A waveguide of width 2 with two bulges

x | 0 | 1 | 2 | 4 | 8 | 14 | 18 | 20 | 22 | 24 | 27
ceiling | 2 | 2 | 4 | 3 | 2 | 1 | 1 | 0 | −2 | −3 | −2
floor | 0 | −1 | 0 | −1 | 0 | −1 | −3 | −2 | −3 | −4 | −4

Two hard walls run straight between these heights, and level beyond them. Bound the eigenvalues λₙ of −∇² below the continuum.

Bounds are rounded outwards (lower ones down, upper ones up), and all levels with the potential V are rounded down. Gaps and percentages come from the printed numbers.

The continuum's edge is π²/4 = 2.467401. A cross-section of width w costs at least V = π²/w², so the lowest level of −f″ + Vf is a lower bound. Trial states f(x) times the local transverse ground state instead see W = V + (π²(a² + ab + b²)/3 + (a − b)²/4)/w², where a and b are the floor's and ceiling's slopes. So every level of −f″ + Wf is an upper bound (Born–Huang).

x | w | a, b | Ww²
0 to 1 | 2 to 3 | −1, 0 | 4π²/3 + 1/4 = 13.41
1 to 2 | 3 to 4 | 1, 2 | 10π²/3 + 1/4 = 33.15
2 to 4 | 4 | −1/2, −1/2 | 5π²/4 = 12.34
4 to 8 | 4 to 2 | 1/4, −1/4 | 49π²/48 + 1/16 = 10.14
8 to 14 | 2 | −1/6, −1/6 | 37π²/36 = 10.14
14 to 18 | 2 to 4 | −1/2, 0 | 13π²/12 + 1/16 = 10.75
18 to 20 | 4 to 2 | 1/2, −1/2 | 13π²/12 + 1/4 = 10.94
20 to 22 | 2 to 1 | −1/2, −1 | 19π²/12 + 1/16 = 15.69
22 to 24 | 1 | −1/2, −1/2 | 5π²/4 = 12.34
24 to 27 | 1 to 2 | 0, 1/3 | 28π²/27 + 1/36 = 10.26

At the energy edge − κ², the solution that decays on the left starts with f′/f = κ. By Sturm, a level lies lower exactly if f has a node or ends with f′/f < −κ. In unit steps, integrate with each step's least V at κ = 1.3, and with its largest W at κ = 1.1. The integration carries unrounded values.

to x | w there | least V | f′/f | largest W | f′/f
1 | 3 | 1.097 | 0.730 | 3.352 | 1.426
2 | 4 | 0.617 | 0.316 | 3.683 | 1.551
3 | 4 | 0.617 | 0.110 | 0.771 | 0.338
4 | 4 | 0.617 | −0.054 | 0.771 | −0.175
5 | 7/2 | 0.617 | −0.237 | 0.828 | −0.856
6 | 3 | 0.806 | −0.273 | 1.126 | −9.5
7 | 5/2 | 1.097 | 0.021 | 1.622 | node
8 | 2 | 1.579 | 0.650 | 2.534 | –
9 | 2 | 2.467 | 1.237 | 2.536 | –
10 | 2 | 2.467 | 1.295 | 2.536 | –
11 | 2 | 2.467 | 1.300 | 2.536 | –
12 | 2 | 2.467 | 1.300 | 2.536 | –
13 | 2 | 2.467 | 1.300 | 2.536 | –
14 | 2 | 2.467 | 1.300 | 2.536 | –
15 | 5/2 | 1.579 | 0.952 | 2.689 | –
16 | 3 | 1.097 | 0.667 | 1.721 | –
17 | 7/2 | 0.806 | 0.418 | 1.195 | –
18 | 4 | 0.617 | 0.172 | 0.878 | –
19 | 3 | 0.617 | 0.002 | 1.216 | –
20 | 2 | 1.097 | 0.291 | 2.736 | –
21 | 3/2 | 2.467 | 1.183 | 6.973 | –
22 | 1 | 4.386 | 1.880 | 15.689 | –
23 | 1 | 9.870 | 3.012 | 12.337 | –
24 | 1 | 9.870 | 3.015 | 12.337 | –
25 | 4/3 | 5.552 | 2.194 | 10.263 | –
26 | 5/3 | 3.553 | 1.682 | 5.773 | –
27 | 2 | 2.467 | 1.325 | 3.695 | –

The first ends above −1.3 with no node, so no level is below 0.7774. The second has a node, so λ₁ ≤ 1.258. These and finer steps give these levels, where with V only the first is a bound:

step | levels with V | with W
1 | 0.8082, 0.9689, 1.297, 1.695, 1.891, 2.4120, 2.45831 | 1.159, 1.462, 2.002, 2.45812
1/4 | 0.8524, 1.072, 1.412, 1.877, 2.038 | 1.075, 1.258, 1.828, 2.169
1/32 | 0.8680, 1.110, 1.451, 1.939, 2.088 | 1.055, 1.212, 1.786, 2.097

Cutting off a lead 1.5 widths down with a Robin wall of coefficient κ leaves a tail that costs at least its threshold minus κ². So λₙ is at least the smaller of that and the cut region's n-th level, which finite elements bound by Lehmann–Goerisch. The same functions, with tails that decay at the rate κ, give upper bounds. Binding is the edge minus the upper bound.

n | κ | lower | upper | binding/edge | gap/binding
1 | 1.218 | 0.983159 | 0.983165 | 60.2% | 0.00040%
2 | 1.131 | 1.18771 | 1.18772 | 51.9% | 0.00078%
3 | 0.9185 | 1.62337 | 1.62340 | 34.2% | 0.0036%
4 | 0.6544 | 2.03901 | 2.03903 | 17.4% | 0.0047%
5 | 0.4697 | 2.24658 | 2.24665 | 8.95% | 0.032%

Neumann cuts at x = 0 and 27 leave level 6 at or above 2.581, so exactly five levels lie below the edge. Of the binding energies of the first five, in steps of 1/32, V gives 108%, 106%, 120%, 123% and 172%, and W gives 95%, 98%, 81%, 86% and nothing.